Sums of squares for a spin-½ chain with XIZ, XXX, XXZ and XZ terms

Each site n ∈ ℤ has a spin ½, with Pauli matrices Xₙ, Yₙ, Zₙ, and

H = Σₙ [XₙZₙ₊₂ − 0.25 XₙXₙ₊₁Xₙ₊₂ + XₙXₙ₊₁Zₙ₊₂ − 0.5 XₙZₙ₊₁].

Bound the ground-state energy per site, e, by writing H as a constant plus squares.

Bounds are rounded outwards (lower ones down, upper ones up), but values after ≈ are rounded to the nearest. Gaps come from the printed numbers.

Term by term, e ≥ −2.75. Anticommuting terms do better: (X₁Z₃ − 0.25X₃X₄X₅ + X₃X₄Z₅ − 0.5X₃Z₄)² = 2.3125, so e ≥ −√2.3125 ≥ −1.521.

A square A†A has a nonnegative mean, and a Pauli string's lies in [−1, 1]. Write ≃ for equality once summed over translates.
A = 11 − 4X₂Z₃ + 8X₃Z₅ + 5X₁X₂Z₃ − 2X₃X₄X₅ + 3X₃X₄Z₅ has A†A = 239 − 40X₁ + 48X₄ − 88X₂Z₃ + 176X₃Z₅ + 110X₁X₂Z₃ − 44X₃X₄X₅ + 66X₃X₄Z₅ ≃ 239 + 8X₁ − 88X₁Z₂ + 176X₁Z₃ − 44X₁X₂X₃ + 176X₁X₂Z₃.
The summand of H is then ≃ (1/176) A†A − 239/176 − (1/22) X₁, so e ≥ −239/176 − 1/22 = −247/176 ≈ −1.4034.

A better choice:
B = 10 − 3X₃ + Z₃ − 3X₂Z₃ + 4X₁Z₃ + 5X₃Z₅ + 4X₁X₂Z₃ − 2X₃X₄X₅ + 5X₃X₄Z₅ has B†B = 205 − 16X₁ + 26X₂ − 60X₃ + 20Z₃ + 50X₄ − 30Z₅ − 16X₁X₂ − 60X₂Z₃ + 12X₄X₅ − 30X₄Z₅ + 80X₁Z₃ + 100X₃Z₅ + 80X₁X₂Z₃ − 40X₃X₄X₅ + 100X₃X₄Z₅ ≃ 205 − 10Z₁ − 4X₁X₂ − 90X₁Z₂ + 180X₁Z₃ − 40X₁X₂X₃ + 180X₁X₂Z₃.
The summand of H is then ≃ (1/180) B†B − 41/36 + (1/18) Z₁ + (1/45) X₁X₂ − (1/36) X₁X₂X₃, so e ≥ −41/36 − 1/18 − 1/45 − 1/36 = −56/45 ≈ −1.2444.

A better choice:
C = 2 + 5X₃ + 3X₂Z₃ − 4iX₁Y₃ + 2X₁Z₃ + 5X₂Z₄ − 2X₁X₂Z₃ + 2X₂X₃Z₄ has C†C = 91 − 12X₁ − 8X₂ + 24X₃ + 12X₁X₂ + 16X₂X₃ + 12X₂Z₃ + 30Z₃Z₄ + 48X₁Z₃ + 40X₂Z₄ − 24X₁X₂X₃ − 8X₁X₂Z₃ + 58X₂X₃Z₄ − 20X₁Z₃Z₄ + 36X₁X₂Z₃Z₄ ≃ 91 + 4X₁ + 28X₁X₂ + 12X₁Z₂ + 30Z₁Z₂ + 88X₁Z₃ − 24X₁X₂X₃ + 50X₁X₂Z₃ − 20X₁Z₃Z₄ + 36X₁X₂Z₃Z₄.
D = 10 − 4X₃ − 4X₂Z₃ − X₃Z₄ + 5X₁Z₃ − 2X₂Z₄ + 5X₃Z₅ + 4X₁X₂Z₃ − 2X₃X₄X₅ + 4X₃X₄Z₅ has D†D ≃ 223 − 32X₁ − 32Z₁ − 20X₁X₂ − 132X₁Z₂ + 6Z₁Z₂ + 160X₁Z₃ − 40X₁X₂X₃ + 176X₁X₂Z₃ − 16X₁Z₃Z₄ − 40X₁X₂Z₃Z₄.
E = 9 − 2X₃ + Z₃ − 2X₂Z₃ − X₃Z₄ + 4X₁Z₃ + 4X₃Z₅ + 3X₁X₂Z₃ + X₂X₃Z₄ − 2X₃X₄X₅ + 4X₃X₄Z₅ has E†E = 153 − 4X₁ + 18X₂ − 36X₃ + 18Z₃ + 32X₄ + 4Z₄ − 16Z₅ − 10X₁X₂ − 36X₂Z₃ − 18X₃Z₄ + 8X₄X₅ − 16X₄Z₅ − 8Z₄Z₅ + 72X₁Z₃ − 4X₂Z₄ + 72X₃Z₅ + 54X₁X₂Z₃ + 18X₂X₃Z₄ − 36X₃X₄X₅ + 72X₃X₄Z₅ + 8X₂Z₄Z₅ ≃ 153 + 10X₁ + 6Z₁ − 2X₁X₂ − 70X₁Z₂ − 8Z₁Z₂ + 140X₁Z₃ − 36X₁X₂X₃ + 144X₁X₂Z₃ + 8X₁Z₃Z₄.
The summand of H is then ≃ 0.0012 C†C + 0.0011 D†D + 0.00516 E†E − 1.14398 − 0.0212 X₁ + 0.00424 Z₁ − 0.00128 X₁X₂ − 0.008 X₁Z₂ − 0.00132 Z₁Z₂ − 0.004 X₁Z₃ + 0.00856 X₁X₂X₃ + 0.00336 X₁X₂Z₃ + 0.00032 X₁Z₃Z₄ + 0.0008 X₁X₂Z₃Z₄, so e ≥ −1.19706, after subtracting the sizes of the leftover strings.

Matrix-product states of bond dimension χ give e ≤ −0.973 (χ = 2), −0.980 (χ = 4) and −0.981 (χ = 8 to 32). From its unrounded means, the best has ⟨C†C⟩ = 24, ⟨D†D⟩ = 34.7 and ⟨E†E⟩ = 18.2. With their weights these contribute 0.029 + 0.038 + 0.094 = 0.161 to its excess of about 0.216 over −1.19706, and the leftover strings the rest. The best product state found has −0.9458, which puts the correlation energy at about 0.0352. Gaps to −0.981 below are fractions of that.

A semidefinite program finds the best squares built from all strings, of limited length, in a window of sites, with leftover terms of H bounded by their size:

most factors | most sites spanned | window | strings | e ≥ | gap | time
1 | 1 | 4 | 13 | −2.618 | 47× | 0.01 s
1 | 1 | 12 | 37 | −2.618 | 47× | 0.02 s
2 | 2 | 4 | 40 | −1.328 | 986% | 0.02 s
2 | 2 | 10 | 112 | −1.322 | 969% | 0.3 s
2 | 3 | 6 | 100 | −1.127 | 415% | 0.2 s
3 | 3 | 4 | 112 | −1.305 | 920% | 0.1 s
3 | 3 | 6 | 208 | −1.038 | 162% | 2 s
2 | 3 | 10 | 184 | −1.121 | 398% | 2 s

So −1.038 ≤ e ≤ −0.981. The lower bound comes from the row (3, 3, 6), by a separate certificate that is not printed. The row (2, 3, 6) falls from −1.127 to −1.231 when the squares may not use Xₙ anywhere, −1.202 without Zₙ, −1.187 without XₙZₙ₊₁, −1.177 without XₙXₙ₊₁, −1.155 without XₙZₙ₊₂, −1.154 without XₙYₙ₊₂, −1.143 without YₙZₙ₊₁ and −1.138 without YₙZₙ₊₂. Other strings, which it uses no more than these, were not tested.

uncertified mean | best row's optimum | trial state
XₙZₙ₊₂ | −0.578 | −0.449
XₙXₙ₊₁Xₙ₊₂ | 0.114 | 0.180
XₙXₙ₊₁Zₙ₊₂ | −0.360 | −0.300
XₙZₙ₊₁ | 0.143 | 0.376
Xₙ | 0.226 | −0.030
Zₙ | −0.169 | 0.053
XₙXₙ₊₁ | −0.048 | −0.270
ZₙZₙ₊₁ | −0.147 | −0.269
XₙZₙ₊₂Zₙ₊₃ | 0.278 | 0.164